Frustrating spins 1 on a heptagonal bipyramid

All 9 sites have spin s = 1. H = Σ J Sᵢ·Sⱼ over 21 bonds:
J = 1 on 1–7, 2–3, 3–8, 3–9, 4–5, 4–8, 4–9, 5–6, 6–8, 6–9, 7–8, 7–9
J = x on 1–2, 1–8, 1–9, 2–8, 2–9, 3–4, 5–8, 5–9, 6–7
As x rises from 0, bound the first point x* at which the ground state's total spin changes.

Bounds are rounded outwards (lower ones down, upper ones up), and the intercepts and slopes of the states' lines are rounded up. Percentages come from the printed bounds.

Write H = A + xB. For x ≤ 0, Lieb–Mattis applies to the sublattices {1,2,5,8,9} and {3,4,6,7}, of spins 5×1 = 5 and 4×1 = 4, so S = 1. Let E be the lowest energy with S = 1, and F that of the other 9 sectors. Certified diagonalization (0.3 s) gives, at x = 0:
S | multiplets | energy ≥ | slope ⟨B⟩ ≤
0 | 232 | −14.690 | 4.025
1 | 603 | −15.317 | 7.939
2 | 750 | −14.313 | 7.692
3 | 672 | −12.781 | 7.322
4 | 468 | −10.719 | 6.642
The 5 sectors left out have energy ≥ −8.038.

Split B into solvable pieces, with S(…) summing spins:
  0.5 S(8,9)·S(1,2,5) ≥ −0.5×2×(3 + 1) = −4
  0.25 S(1,2,8)² ≥ 0; likewise S(1,2,9)²
  0.5 S₅·S(8,9) ≥ −0.5×1×(2 + 1) = −1.5
  S₃·S₄ ≥ −1×(1 + 1) = −2; likewise S₆·S₇
Pairs in several pieces get their full J: 2×0.5 = 1 on 1–2, 1–8, 5–8 (and pairs equivalent by symmetry). Subtract the squares' s(s+1) terms, 1.5×2 = 3. So B ≥ −4 − 1.5 − 2×2 − 3 = −12.5. By Weyl, F ≥ −14.69 − 12.5x while E's state at x = 0 gives E ≤ −15.316 + 7.939x, so x* ≥ 0.626/20.439 ≥ 0.0306.

E and F are concave, so they lie above their chords and below their states' lines ⟨A⟩ + x⟨B⟩. The spin holds while one of E's lines is under F's chords, and has changed once one of F's lines is under E's chords. A coarse scan first finds the spin changed at x = 0.5, so start there.
x = 0.5: E ≥ −12.716 with line −13.044 + 0.66x, and F ≥ −13.065 (S = 0) with line −14.086 + 2.043x.
  −15.316 + 7.939x minus F's chord is −0.626 at 0 and 1.7185 at 0.5, so x* ≥ 0.5×0.626/2.3445 ≥ 0.13.
  −14.086 + 2.043x minus E's chord is 1.231 at 0 and −0.3485 at 0.5, so x* ≤ 0.5×1.231/1.5795 ≤ 0.39.
x = 0.3: E ≥ −13.158 with line −14.784 + 5.423x, and F ≥ −13.595 (S = 0) with line −14.541 + 3.158x.
  −15.316 + 7.939x minus F's chord is −0.626 at 0 and 0.6607 at 0.3, so x* ≥ 0.3×0.626/1.2867 ≥ 0.145.
  −14.541 + 3.158x minus E's chord is 0.776 at 0 and −0.4356 at 0.3, so x* ≤ 0.3×0.776/1.2116 ≤ 0.193.
x = 0.17: E ≥ −14.016 with line −15.25 + 7.264x, and F ≥ −14.037 (S = 0) with line −14.652 + 3.621x.
  −15.25 + 7.264x minus F's chord is −0.56 at 0 and 0.02188 at 0.17, so x* ≥ 0.17×0.56/0.58188 ≥ 0.1636.
  −14.652 + 3.621x minus E's chord is 0.665 at 0 and −0.02043 at 0.17, so x* ≤ 0.17×0.665/0.68543 ≤ 0.1650.
x = 0.164: E ≥ −14.0597 with line −15.2568 + 7.2999x, and F ≥ −14.0586 (S = 0) with line −14.6552 + 3.6385x.
  [0, 0.164] is safe: at worst, at 0.164, −14.0596 < −14.0586.
  −15.2568 + 7.2999x minus F's chord is −0.0010164 at 0.164 and 0.021183 at 0.17, so x* ≥ 0.164 + 0.006×0.0010164/0.0221994 ≥ 0.1642.
  −14.6552 + 3.6385x minus E's chord is 0.001214 at 0.164 and −0.020655 at 0.17, so x* ≤ 0.164 + 0.006×0.001214/0.021869 ≤ 0.1644.

So 0.1642 ≤ x* ≤ 0.1644. The width is 0.12% of the lower end, and Weyl's bound reached 19% of that end. To first order in x, S = 0 would cross at (−14.69 + 15.317)/(7.939 − 4.025) ≈ 0.160. Classical spins start to cant near 0.162. Further diagonalization finds a ground state with S = 0 at x = 0.165 and 0.5; S = 1 at x = 1; S = 0 at x = 1.5, 2, 3, 5 and 10.